Testing the pair occupations of four fermion modes

Let pᵢ = ⟨nᵢ⟩ and pᵢⱼ = ⟨nᵢnⱼ⟩, in percent. Does any state, with any mixture of particle numbers, have these values?
  (a) p₁ = 52, p₂ = 30, p₃ = 36, p₄ = 42, p₁₂ = 8, p₁₃ = 16, p₁₄ = 10, p₂₃ = 10, p₂₄ = 8, p₃₄ = 6
  (b) p₁ = 38, p₂ = 30, p₃ = 50, p₄ = 42, p₁₂ = 6, p₁₃ = 16, p₁₄ = 8, p₂₃ = 6, p₂₄ = 6, p₃₄ = 16
  (c) p₁ = 62, p₂ = 38, p₃ = 36, p₄ = 44, p₁₂ = 32, p₁₃ = 28, p₁₄ = 34, p₂₃ = 10, p₂₄ = 8, p₃₄ = 12
  (d) p₁ = 85, p₂ = 40, p₃ = 75, p₄ = 40, p₁₂ = 25, p₁₃ = 70, p₁₄ = 30, p₂₃ = 30, p₂₄ = 10, p₃₄ = 15

(a) A two-body density matrix must obey the N-representability conditions D, G and Q. Their diagonal parts say that a pair's four outcomes have nonnegative probabilities, pᵢⱼ, pᵢ − pᵢⱼ, pⱼ − pᵢⱼ and 100 − pᵢ − pⱼ + pᵢⱼ:
modes | both | first only | second only | neither
1 2 | 8 | 44 | 22 | 26
1 3 | 16 | 36 | 20 | 28
1 4 | 10 | 42 | 32 | 16
2 3 | 10 | 20 | 26 | 44
2 4 | 8 | 22 | 34 | 36
3 4 | 6 | 30 | 36 | 28
For three modes, the unknown ⟨nᵢnⱼnₖ⟩ cancels between opposite outcomes. All three agree with probability 100 − pᵢ − pⱼ − pₖ + pᵢⱼ + pᵢₖ + pⱼₖ (the T1 condition), and i alone differs with pᵢ − pᵢⱼ − pᵢₖ + pⱼₖ (T2):
modes | agree | each alone differs
1 2 3 | 16 | 38, 28, 18
1 2 4 | 2 | 42, 24, 32
1 3 4 | 2 | 32, 24, 42
2 3 4 | 16 | 18, 28, 38

All pass. But X = n₁ + n₂ + n₃ + n₄ − 1 is a whole number, so X(X − 1)/2 ≥ 0. As n² = n, its mean in percent would be
  100 − p₁ − p₂ − p₃ − p₄ + p₁₂ + p₁₃ + p₁₄ + p₂₃ + p₂₄ + p₃₄ = 100 − 52 − 30 − 36 − 42 + 8 + 16 + 10 + 10 + 8 + 6 = −2,
so no state has these values.

(b) For pairs:
modes | both | first only | second only | neither
1 2 | 6 | 32 | 24 | 38
1 3 | 16 | 22 | 34 | 28
1 4 | 8 | 30 | 34 | 28
2 3 | 6 | 24 | 44 | 26
2 4 | 6 | 24 | 36 | 34
3 4 | 16 | 34 | 26 | 24
For triples:
modes | agree | each alone differs
1 2 3 | 10 | 22, 34, 34
1 2 4 | 10 | 30, 26, 34
1 3 4 | 10 | 30, 26, 34
2 3 4 | 6 | 34, 34, 26

All pass. But X = n₁ + n₂ + n₃ + n₄ − 1 is a whole number, so X(X − 1)/2 ≥ 0. Its mean in percent would be
  100 − p₁ − p₂ − p₃ − p₄ + p₁₂ + p₁₃ + p₁₄ + p₂₃ + p₂₄ + p₃₄ = 100 − 38 − 30 − 50 − 42 + 6 + 16 + 8 + 6 + 6 + 16 = −2,
so no state has these values.

(c) For pairs:
modes | both | first only | second only | neither
1 2 | 32 | 30 | 6 | 32
1 3 | 28 | 34 | 8 | 30
1 4 | 34 | 28 | 10 | 28
2 3 | 10 | 28 | 26 | 36
2 4 | 8 | 30 | 36 | 26
3 4 | 12 | 24 | 32 | 32
For triples:
modes | agree | each alone differs
1 2 3 | 34 | 12, 24, 30
1 2 4 | 30 | 4, 32, 34
1 3 4 | 32 | 12, 30, 26
2 3 4 | 12 | 32, 22, 34

All pass. But X = −n₁ + n₂ + n₃ + n₄ is a whole number, so X(X − 1)/2 ≥ 0. Its mean in percent would be
  p₁ − p₁₂ − p₁₃ − p₁₄ + p₂₃ + p₂₄ + p₃₄ = 62 − 32 − 28 − 34 + 10 + 8 + 12 = −2,
so no state has these values.

(d) For pairs:
modes | both | first only | second only | neither
1 2 | 25 | 60 | 15 | 0
1 3 | 70 | 15 | 5 | 10
1 4 | 30 | 55 | 10 | 5
2 3 | 30 | 10 | 45 | 15
2 4 | 10 | 30 | 30 | 30
3 4 | 15 | 60 | 25 | 0
For triples:
modes | agree | each alone differs
1 2 3 | 25 | 20, 55, 0
1 2 4 | 0 | 40, 35, 25
1 3 4 | 15 | 0, 20, 65
2 3 4 | 0 | 15, 40, 45

All pass, and a mixture of occupations has these values: 10% 0101, 5% 0110, 15% 1001, 30% 1010, 15% 1011, 25% 1110.